Ground-state bootstrap of two planar rotors with nematic coupling

The angles φⱼ have period 2π, and nⱼ = −i ∂/∂φⱼ has no cut-off. H = n₁² + n₂² + V, with
  V = −4 cos 2φ₁ + 0.5 cos(φ₁ − φ₂) − cos(2φ₁ − 2φ₂).
Bound the ground energy E₀ on both sides.

Bounds are rounded outwards (lower ones down, upper ones up). Gaps and growth factors come from the printed numbers.

The ground state is invariant under (φ₁, φ₂) → (−φ₁, −φ₂) and (φ₁, φ₂) → (φ₁ + π, φ₂ + π). For an angle θ, write i[H, θ] = 2κm with [θ, m] = i, and V′ = i[m, V]. The stationarity of m sin tθ is the recursion 2κt⟨m cos tθ m⟩ = ⟨V′ sin tθ⟩ − ½κt³⟨cos tθ⟩. For instance, at t = 1:
  θ = 2φ₁: κ = 4, m = 0.5n₁, V′ = 4 sin 2φ₁ − 0.25 sin(φ₁ − φ₂) + sin(2φ₁ − 2φ₂)
    ⟨m cos θ m⟩ = (16 − 16⟨cos 2φ₁⟩ − ⟨cos(φ₁ + φ₂)⟩ + 4⟨cos 2φ₂⟩ − 16⟨cos 4φ₁⟩ + ⟨cos(3φ₁ − φ₂)⟩ − 4⟨cos(4φ₁ − 2φ₂)⟩)/64
  θ = 2φ₁ − 2φ₂: κ = 8, m = 0.25n₁ − 0.25n₂, V′ = 2 sin 2φ₁ − 0.25 sin(φ₁ − φ₂) + sin(2φ₁ − 2φ₂)
    ⟨m cos θ m⟩ = (4 − ⟨cos(φ₁ − φ₂)⟩ + 8⟨cos 2φ₂⟩ − 32⟨cos(2φ₁ − 2φ₂)⟩ − 8⟨cos(4φ₁ − 2φ₂)⟩ + ⟨cos(3φ₁ − 3φ₂)⟩ − 4⟨cos(4φ₁ − 4φ₂)⟩)/128
  θ = φ₁ − φ₂: κ = 2, m = 0.5n₁ − 0.5n₂, V′ = 4 sin 2φ₁ − 0.5 sin(φ₁ − φ₂) + 2 sin(2φ₁ − 2φ₂)
    ⟨m cos θ m⟩ = (−1 + 8⟨cos(φ₁ + φ₂)⟩ − 8⟨cos(3φ₁ − φ₂)⟩ + ⟨cos(2φ₁ − 2φ₂)⟩ − 4⟨cos(3φ₁ − 3φ₂)⟩)/16

For a real periodic F, H is the local energy ε = (H exp F)/exp F plus a positive form in the operators ∂ⱼ − ∂ⱼF. Take
  F = 0.53 cos 2φ₁ − 0.31 cos(φ₁ − φ₂) + 0.06 cos(2φ₁ − 2φ₂)
  ∂₁F = −1.06 sin 2φ₁ + 0.31 sin(φ₁ − φ₂) − 0.12 sin(2φ₁ − 2φ₂)
  ∂₂F = −0.31 sin(φ₁ − φ₂) + 0.12 sin(2φ₁ − 2φ₂)
  ε = −0.6723 − 1.88 cos 2φ₁ + 0.3286 cos(φ₁ + φ₂) − 0.0456 cos(φ₁ − φ₂) − 0.1272 cos 2φ₂ + 0.5618 cos 4φ₁ − 0.3286 cos(3φ₁ − φ₂) − 0.4239 cos(2φ₁ − 2φ₂) + 0.1272 cos(4φ₁ − 2φ₂) − 0.0744 cos(3φ₁ − 3φ₂) + 0.0144 cos(4φ₁ − 4φ₂)
A sum of squares proves ε ≥ −2.59, so E₀ ≥ −2.59. With more harmonics,
  F = 0.66 cos 2φ₁ − 0.13 cos(φ₁ + φ₂) − 0.28 cos(φ₁ − φ₂) − 0.03 cos 4φ₁ + 0.03 cos(3φ₁ − φ₂) + 0.09 cos(2φ₁ − 2φ₂)
  ε = −1.0106 − 1.168 cos 2φ₁ + 0.0988 cos(φ₁ + φ₂) + 0.0936 cos(φ₁ − φ₂) − 0.2376 cos 2φ₂ + 0.3834 cos 4φ₁ − 0.2052 cos(3φ₁ + φ₂) − 0.0852 cos(3φ₁ − φ₂) + 0.0385 cos(2φ₁ + 2φ₂) − 0.1938 cos(2φ₁ − 2φ₂) − 0.1584 cos 6φ₁ + 0.0156 cos(5φ₁ + φ₂) + 0.1524 cos(5φ₁ − φ₂) + 0.204 cos(4φ₁ − 2φ₂) − 0.1008 cos(3φ₁ − 3φ₂) + 0.0072 cos 8φ₁ − 0.0108 cos(7φ₁ − φ₂) − 0.0171 cos(6φ₁ − 2φ₂) + 0.0216 cos(5φ₁ − 3φ₂) + 0.0324 cos(4φ₁ − 4φ₂)
Now ε ≥ −2.16, so E₀ ≥ −2.16.

At level L, an operator O combines products of up to L of V's exponentials, and of up to L − 1 with one nⱼ. Every state has ⟨O†O⟩ ≥ 0, and the ground state is stationary and has ⟨O†[H, O]⟩ ≥ 0 too. The least and greatest ⟨H⟩ that they allow bound E₀, by exactly checked semidefinite duals. The gap is from the lower bound to the best trial energy, relative to the energy gained from V, −E₀ ≈ 1.73.

L | operators | lower, from ⟨O†O⟩ alone | lower | upper | gap | seconds
1 | 9 | −2.26 | −2.06 | none | 0.19 | 0.07
2 | 35 | −1.774 | −1.7339 | 0.24 | 0.0040 | 0.5
3 | 85 | −1.7349 | −1.727078 | −0.97 | 6.9×10⁻⁶ | 7

Trial states give E₀ ≤ −1.648 (a product state) and E₀ ≤ −1.727066 (all |nⱼ| ≤ 15). With constraints left out at level 2:

restriction | lower | distance from the best trial energy grows by
no exponential multiplies an nⱼ | −1.808 | ×12
only multiples of one term's angle | −1.747 | ×2.9
no new operator uses 2φ₁ | −1.96 | ×34
no new operator uses 2φ₁ − 2φ₂ | −1.757 | ×4.4
no new operator uses φ₁ − φ₂ | −1.771 | ×6.4

The constraints bound other means too. The last two columns are uncertified.

mean of | certified at level 2, with ⟨H⟩ ≤ the trial energy | an optimum of ⟨O†O⟩ ≥ 0 at level 1 | product state
cos(2φ₁ − 2φ₂) | [0.196, 0.226] | 0.38 | 0.15
cos(φ₁ − φ₂) | [−0.55, −0.42] | −0.48 | −0.46
cos 2φ₁ | [0.616, 0.650] | 0.66 | 0.65
n₁² | [0.99, 1.13] | 0.79 | 1.14
n₁n₂ | [−0.083, −0.058] | −0.048 | 0 within 10⁻⁴
n₂² | [0.166, 0.240] | 0.21 | 0.20

Second-order perturbation theory gives −2.125, which is provably too low. The harmonic approximation min V + ½Σω, with min V ≈ −5.5 and ω ≈ 2.58, 6.58, gives −0.92, which is provably too high.